Ground-state bootstrap of a soft mode with three components

On the whole of ℝ³, with ħ = 1, H = ½(p_x² + p_y² + p_z²) + V and
  V = −2(x² + y² + z²) + 0.25(x² + y² + z²)² + (x²y² + x²z² + y²z²) + x.
Bound the ground energy E₀ on both sides.

Bounds, including derived ones, are rounded outwards (lower ones down, upper ones up). Widths, growth factors and percentages come from the printed numbers, and keep two significant digits.

Expanded, V = 0.25x⁴ + 1.5x²y² + 1.5x²z² + 0.25y⁴ + 1.5y²z² + 0.25z⁴ − 2x² − 2y² − 2z² + x. The ground state is invariant under z → −z, y → −y and (y, z) → (z, y). The partial derivatives of V are
  V_x = x³ + 3xy² + 3xz² − 4x + 1
  V_y = 3x²y + y³ + 3yz² − 4y
  V_z = 3x²z + 3y²z + z³ − 4z
Stationarity, ⟨[H, O]⟩ = 0, gives
  O = xp_x: ⟨p_x²⟩ = ⟨x⁴⟩ + 3⟨x²y²⟩ + 3⟨x²z²⟩ − 4⟨x²⟩ + ⟨x⟩
  O = yp_y: ⟨p_y²⟩ = 3⟨x²y²⟩ + ⟨y⁴⟩ + 3⟨y²z²⟩ − 4⟨y²⟩
  O = p_x: ⟨x³⟩ + 3⟨xy²⟩ + 3⟨xz²⟩ − 4⟨x⟩ + 1 = 0
So E₀ = ⟨ε⟩, with ε = 0.75x⁴ + 4.5x²y² + 4.5x²z² + 0.75y⁴ + 4.5y²z² + 0.75z⁴ − 4x² − 4y² − 4z² + 1.5x.

Every state has ⟨O†O⟩ ≥ 0, and the ground state also has ⟨O†[H, O]⟩ ≥ 0, as O cannot lower its energy. For O = ∂_x + W, with a polynomial W, these are ⟨P⟩ ≥ 0 and ⟨N⟩ ≥ 0, where
  P = xV_x + W² − W_x, N = ½V_xx − 2WV_x + 0.5|∇W|², and likewise in the other variables.

From below:
  O = ∂_x + 1.4 + 0.3x − 0.3x² − 0.3y² − 0.3z²: P₁ = 1.09x⁴ + 3.18x²y² + 3.18x²z² + 0.09y⁴ + 0.18y²z² + 0.09z⁴ − 0.18x³ − 0.18xy² − 0.18xz² − 4.75x² − 0.84y² − 0.84z² + 2.44x + 1.66
  O = ∂_y + 0.3y − 0.7xy: P₂ = 3.49x²y² + y⁴ + 3y²z² − 0.42xy² − 3.91y² + 0.7x − 0.3
  O = ∂_z + 0.3z − 0.7xz: P₃ = 3.49x²z² + 3y²z² + z⁴ − 0.42xz² − 3.91z² + 0.7x − 0.3
  ε − 0.5P₁ − 0.5P₂ − 0.5P₃ = 0.205x⁴ + 1.165x²y² + 1.165x²z² + 0.205y⁴ + 1.41y²z² + 0.205z⁴ + 0.09x³ + 0.3xy² + 0.3xz² − 1.625x² − 1.625y² − 1.625z² − 0.42x − 0.53
This equals −3.96 + 1.01y²z² + Σ vᵀGv, where the positive pivots of G's Gaussian elimination show that it is a sum of squares:
  v = (z², y², x², x, 1), G = [0.205, 0.2, 0.2015, 0.0517, −0.8256; 0.2, 0.205, 0.2015, 0.0517, −0.8256; 0.2015, 0.2015, 0.205, 0.045, −0.825; 0.0517, 0.0517, 0.045, 0.025, −0.21; −0.8256, −0.8256, −0.825, −0.21, 3.43], pivots ≈ 0.21, 0.0099, 0.0045, 0.0026, 0.054
  v = (xy, y), G = [0.762, 0.0983; 0.0983, 0.0262], pivots ≈ 0.76, 0.014
  v = (xz, z), G = [0.762, 0.0983; 0.0983, 0.0262], pivots ≈ 0.76, 0.014
Hence E₀ ≥ −3.96.

From above:
  O = ∂_x + 2.3x: N₄ = −4.6x⁴ − 13.8x²y² − 13.8x²z² + 19.9x² + 1.5y² + 1.5z² − 4.6x + 0.645
  O = ∂_y + 2.3y: N₅ = −13.8x²y² − 4.6y⁴ − 13.8y²z² + 1.5x² + 19.9y² + 1.5z² + 0.645
  O = ∂_z + 2.3z: N₆ = −13.8x²z² − 13.8y²z² − 4.6z⁴ + 1.5x² + 1.5y² + 19.9z² + 0.645
  −ε − 0.17N₄ − 0.17N₅ − 0.17N₆ − 0.05V_x = 0.032x⁴ + 0.192x²y² + 0.192x²z² + 0.032y⁴ + 0.192y²z² + 0.032z⁴ − 0.05x³ − 0.15xy² − 0.15xz² + 0.107x² + 0.107y² + 0.107z² − 0.518x − 0.37895
This equals −1 + 0.16x²y² + 0.16x²z² + 0.14y²z² + vᵀGv:
  v = (z², y², x², x, 1), G = [0.032, 0.026, 0.016, −0.075, 0.0535; 0.026, 0.032, 0.016, −0.075, 0.0535; 0.016, 0.016, 0.032, −0.025, −0.063; −0.075, −0.075, −0.025, 0.233, −0.259; 0.0535, 0.0535, −0.063, −0.259, 0.62105], pivots ≈ 0.032, 0.011, 0.023, 0.027, 0.042
Hence E₀ ≤ 1.

Give weight 1 to x, y and z and weight 2 to each momentum. Both conditions, for all O up to a total weight, and stationarity, for products of two such O, form a semidefinite program in the moments. Its least and greatest ⟨H⟩ bound E₀, and its duals are checked exactly. The width between the bounds is relative to the zero-point energy, E₀ − min V ≈ 4.04.

constraints | free moments | lower | upper | width | seconds
⟨V⟩ with position moments only | 9 | −6.0591 | none | — | 0.03
weight 2, without ⟨O†[H, O]⟩ ≥ 0 | 8 | −3.79 | none | — | 0.04
weight 2 (13 operators) | 11 | −3.79 | 0.40 | 1.0 | 0.07
weight 3 (32 operators) | 28 | −2.13 | −0.26 | 0.46 | 0.2
weight 4 (71 operators) | 52 | −2.0191 | −1.79 | 0.057 | 0.6
weight 5 (140 operators) | 97 | −2.016786 | −2.0135 | 8.1×10⁻⁴ | 3
weight 6 (259 operators) | 158 | −2.01674807 | −2.016705 | 1.1×10⁻⁵ | 27

Trial states give E₀ ≤ −1.86 (Hartree product) and E₀ ≤ −2.01674706 (24 oscillator states a variable). The bootstrap's upper bound passes the first at weight 5.

With constraints left out at weight 5, each bound's distance from the opposite end of the best interval, [−2.01674807, −2.01674706], grows by the factor in brackets:

restriction | lower | upper
momenta appear in no product | −2.035 (×470) | 0.27 (×700)
no O above weight 2 mixes three variables | −2.016840 (×2.4) | −1.993 (×7.3)
⟨O†O⟩ only without momenta | −2.0195 (×71) | −1.80 (×67)
⟨O†[H, O]⟩ ≥ 0 only to weight 4, stationarity kept | −2.0191 (×60) | −1.79 (×70)
no O of weight 5 acts on x | −2.0179 (×30) | −1.85 (×51)

The same constraints bound other means. The further columns are uncertified.

mean of | certified at weight 5 | a loose optimum at weight 2, without ⟨O†[H, O]⟩ ≥ 0 | Hartree product state
x | [−1.5604, −1.5557] | −0.12 | −1.66
x² | [2.732, 2.744] | 1.38 | 2.97
y² | [0.2662, 0.2685] | 1.36 | 0.20
x²y² | [0.5635, 0.5647] | 0.020 | 0.60
y²z² | [0.0710, 0.0724] | 0 within 10⁻⁴ | 0.041
x⁴ | [10.141, 10.191] | 5.70 | 11.14
p_x² | [1.0378, 1.0454] | 0.18 | 1.20

O = y + 0.73xy + 0.15x²y + 0.06y³ − 0.03yz² has zero mean, ⟨O[H, O]⟩ ≤ 0.0944 and ⟨O²⟩ ≥ 0.0661, so E₁ − E₀ ≤ 1.429 (diagonalization gives 1.152). The variance of x is at least 0.297, so the dipole sum rule makes its polarizability at least 4 × 0.297² ≥ 0.352. A Gaussian with variances 0.2, 0.2 and 0.2, centred at (−1.7, 0, 0), gives E₀ ≤ −1.845, above the best upper bound by 4.3% of the zero-point energy.